Inner projections for two particles in a one-dimensional trap, with Lorentzian repulsion

Two particles in ℝ have H = ½(p₁² + p₂² + r₁² + r₂²) + V in oscillator units, with V = 1/(4 + r²) at distance r. E is the lowest level with even relative parity (as for bosons) and an unexcited centre of mass.

Bounds are rounded outwards (lower ones down, upper ones up). Gaps come from the printed numbers.

Write the state as f(r) times the free exp(−r²/4). On f, H = 1 + K + V, and means ⟨…⟩ have the weight exp(−r²/2). Here Krᵏ = k rᵏ − k(k − 1) rᵏ⁻², so Kr² = −2 + 2r² and Kr³ = −6r + 3r³. Its levels are 0, 2, 4, … ⟨Krᵏ⟩ = 0 and ⟨r⟩ = μ = √(2/π) ≈ 0.7978846 give ⟨r²⟩ = 1, ⟨r³⟩ = 2μ, ⟨r⁴⟩ = 3, ⟨r⁵⟩ = 8μ, ⟨r⁶⟩ = 15, ⟨r⁷⟩ = 48μ and ⟨r⁸⟩ = 105.

Schwarz's inequality gives V ≥ |g⟩⟨g|/⟨g²/V⟩ for any g. Choosing g = (K − ε)f makes this weaker repulsion solvable: it lifts as many of K's levels above ε as the quadratic form G = ⟨fg⟩ + ⟨g²/V⟩ has negative directions. Try f = 1, with Kf = 0 and 1/V = 4 + r²:
⟨(4 + r²)f²⟩ = ⟨4 + r²⟩ = 4 + 1 = 5.
So G = 5ε² − ε, negative from 0 to 0.200. Hence E − 1 ≥ 0.200.

At ε = 0.209, one level must be lifted:
f = 1 + 0.021r² − 0.0029r³
g = −0.251 + 0.0174r + 0.037611r² − 0.0080939r³
⟨fg⟩ ≈ ⟨−0.251 + 0.0174r + 0.03234r² − 0.0070006r³ + 0.00073937r⁴ − 0.00027904r⁵ + 0.000023472r⁶⟩ ≈ −0.21516
⟨g²/V⟩ ≈ ⟨0.252 − 0.034939r − 0.011311r² + 0.012753r³ − 0.014046r⁴ + 0.0029366r⁵ + 0.001395r⁶ − 0.00060884r⁷ + 0.000065511r⁸⟩ ≈ 0.21426.
G ≈ −0.00090 < 0, so E − 1 ≥ 0.209. Bazley's projection on 1, 2, 4, 8 and 16 of K's eigenfunctions gives 0.2000, 0.2087, 0.209856, 0.20990554 and 0.209906059.

Building f from the first n of 1, r², r³, …, with Rayleigh–Ritz in the same, encloses E − 1. Gaps are relative to V's shift of this level, about 0.210.
n | lower | upper | gap | time
2 | 0.2087 | 0.2100 | 0.62% | 7 ms
3 | 0.209876 | 0.209907 | 0.015% | 30 ms
4 | 0.209892 | 0.209907 | 0.0071% | 10 ms
6 | 0.20990544 | 0.20990607 | 0.00030% | 20 ms
8 | 0.209906039 | 0.209906061 | 1.0×10⁻⁵% | 30 ms
So, with Bazley's lower bound, 1.209906059 ≤ E ≤ 1.209906061.